Lower bounds from smaller clusters, for charges (−2, +2, −1, −1, +2) of masses (5, 1.5, 1.5, 1.5, 1) in a plane

Five point charges move in a continuous plane, with H = Σ pᵢ²/2mᵢ + Σᵢ<ⱼ qᵢqⱼ/rᵢⱼ and ħ = 1. Particles 1 to 5 have charges −2, +2, −1, −1, +2 and masses 5, 1.5, 1.5, 1.5, 1. E is the bottom of the spectrum, at zero total momentum, with identical particles symmetric in space. Labels such as 12 name groups of particles. Bound E by splitting H.

Bounds are rounded outwards (lower ones down, upper ones up), with each ν in the sums over pairs rounded down. Gaps, and percentages of them, come from the printed numbers.

If H is split into pieces, E is at least the sum of their ground energies. An attraction −g/r with kinetic energy νk²/2, where the momentum k is conjugate to the separation, has the ground energy −2g²/ν. An isolated pair has ν = 1/mᵢ + 1/mⱼ:
attracting pairs | g | ν | energy alone
12 | 4 | 13/15 | −36.92
15 | 4 | 1.2 | −80/3
23, 24 | 2 | 4/3 | −6
35, 45 | 2 | 5/3 | −4.8

Drop the repulsions (13, 14, 25, 34) and divide each particle's kinetic energy equally among its attractions. Rounded down, the pairs get ν₁₂ = 0.3222; ν₁₅ = 13/30; ν₂₃ = ν₂₄ = 5/9; ν₃₅ = ν₄₅ = 2/3, so E ≥ −2[16/0.3222 + 16/(13/30) + 2 × 4/(5/9) + 2 × 4/(2/3)] ≥ −225.97. Better, particle 1 gives 0.67 to 12 and 0.33 to 15; 2 gives all to 12; 3 gives 0.6 to 23 and 0.4 to 35; 4 gives 0.6 to 24 and 0.4 to 45; 5 gives 0.73 to 15, 0.14 to 35 and 0.13 to 45. Then ν₁₂ = 0.8006; ν₁₅ = 0.796; ν₂₃ = ν₂₄ = 0.4; ν₃₅ = 0.4066; ν₄₅ = 0.3966, and E ≥ −2[16/0.8006 + 16/0.796 + 2 × 4/0.4 + 4/0.4066 + 4/0.3966] ≥ −160.02.

At zero total momentum p₁ can be eliminated, and any combination Σcₙpₙ with cⱼ − cᵢ = 1 (and c₁ = 0) is conjugate to the separation of i and j. A semidefinite program picks
k₁₂ = p₂ + 0.343p₃ + 0.343p₄ + 0.179p₅, ν₁₂ = 0.781
k₁₅ = 0.112p₂ + 0.271p₃ + 0.271p₄ + p₅, ν₁₅ = 0.987
k₂₃ = −0.226p₂ + 0.774p₃ + 0.033p₄ + 0.087p₅, ν₂₃ = 0.666
k₂₄ = −0.226p₂ + 0.033p₃ + 0.774p₄ + 0.087p₅, ν₂₄ = 0.666
k₃₅ = −0.049p₂ − 0.65p₃ − 0.002p₄ + 0.35p₅, ν₃₅ = 0.712
k₄₅ = −0.049p₂ − 0.002p₃ − 0.65p₄ + 0.35p₅, ν₄₅ = 0.712
To three decimals, Σνk² is 0.865p₂² + 0.865p₃² + 0.865p₄² + 1.197p₅² + 0.398p₂·p₃ + 0.398p₂·p₄ + 0.399p₂·p₅ + 0.4p₃·p₄ + 0.399p₃·p₅ + 0.399p₄·p₅, and twice the kinetic energy is 0.867p₂² + 0.867p₃² + 0.867p₄² + 1.2p₅² + 0.4p₂·p₃ + 0.4p₂·p₄ + 0.4p₂·p₅ + 0.4p₃·p₄ + 0.4p₃·p₅ + 0.4p₄·p₅. Unrounded, the latter minus the former is positive semidefinite. So E ≥ −2[16/0.781 + 16/0.987 + 2 × 4/0.666 + 2 × 4/0.712] ≥ −119.90.

A triple can also keep part of a repulsion. Each takes a positive part of the kinetic form, which fixes its three ν (rounded here, with their shares of the isolated values; the rest of each is spent in triples that lack that pair). Its energy is at least inf (hφ)/φ for its Hamiltonian h and any φ > 0 (Barta). Here log φ is a polynomial of 255 terms in compactified distances, and Bernstein expansions verify the infimum. With optimized shares:
125: potential −2.48/r₁₂ − 3.2/r₁₅ + 3.44/r₂₅, with ν₁₂ = 0.4991 (58%), ν₁₅ = 0.8131 (68%), ν₂₅ = 0.7240 (43%). Its pair 15 alone would have −25.19, and the triple is above −25.583.
123 (and likewise 124): potential −0.76/r₁₂ − 1.7/r₂₃ + 1.38/r₁₃, with ν₁₂ = 0.1793 (21%), ν₂₃ = 0.7288 (55%), ν₁₃ = 0.2412 (28%). Its pair 23 alone would have −7.931, and the triple is above −8.073.
235 (and likewise 245): potential −0.3/r₂₃ − 0.34/r₃₅ + 0.28/r₂₅, with ν₂₃ = 0.1799 (13%), ν₃₅ = 0.2098 (13%), ν₂₅ = 0.0074 (0.44%). Its pair 35 alone would have −1.102, and the triple is above −1.619, by a smaller φ of 71 terms.
135 (and likewise 145): potential −0.4/r₁₅ − 0.88/r₃₅ + 0.62/r₁₃, with ν₁₅ = 0.1464 (12%), ν₃₅ = 0.4584 (28%), ν₁₃ = 0.1088 (13%). Its pair 35 alone would have −3.379, and the triple is above −3.457.
345: potential −0.78/r₃₅ − 0.78/r₄₅ + 1/r₃₄, with ν₃₅ = 0.3663 (22%), ν₄₅ = 0.3663 (22%), ν₃₄ = 0.0736 (5.5%). Its pair 35 alone would have −3.322, and the triple is above −3.475.
No attraction goes to 234. So E ≥ −25.583 − 2 × 8.073 − 2 × 1.619 − 2 × 3.457 − 3.475 ≥ −55.36.

From above, 300 correlated Gaussians give E ≤ −46.19, in ball arithmetic. Relative to that energy:
pieces | E ≥ | gap | seconds
pairs, equal shares | −225.97 | 389% | –
pairs, tuned shares | −160.02 | 246% | –
pairs, mixed momenta | −119.90 | 160% | 0.03
triples | −55.36 | 20% | 250
Thus −55.36 ≤ E ≤ −46.19, from the row for triples. Triples close 88% of the gap that pairs leave.

The rest is uncertified. The triples' own trial energies add up to −54.23, so up to about 12% of their gap comes from bounding them, and the rest from the splitting. With the repulsions dropped, the best triples would give about −115. In the Gaussian state the repulsion is 14.6 (13, 14), 18.1 (25) and 2.69 (34), or 48% of the pairs' gap of 73.71. Each triple's mean in that state exceeds its bound. The last column is the loss, relative to |E|, of the best splitting without that triple and its copies.
triple | mean | excess, over all copies | loss without it
125 | −23.819 | 1.764 | 36%
123 (×2) | −6.892 | 2.362 | 17%
235 (×2) | −0.748 | 1.742 | 3.4%
135 (×2) | −2.471 | 1.972 | 5.7%
345 | −2.160 | 1.315 | 2.3%

The relaxations' optimal ⟨1/r⟩, beside the Gaussian state's:
pairs | coupling | pairs' optimum | triples' optimum | Gaussians
12 | −4 | 20.5 | 13 | 16.4
13, 14 | +2 | dropped | 3.2 | 3.64
15 | −4 | 16.2 | 9.1 | 7.07
23, 24 | −2 | 12.0 | 6.2 | 4.04
25 | +4 | dropped | 3.1 | 4.53
34 | +1 | dropped | 2.1 | 2.69
35, 45 | −2 | 11.2 | 5.8 | 4.46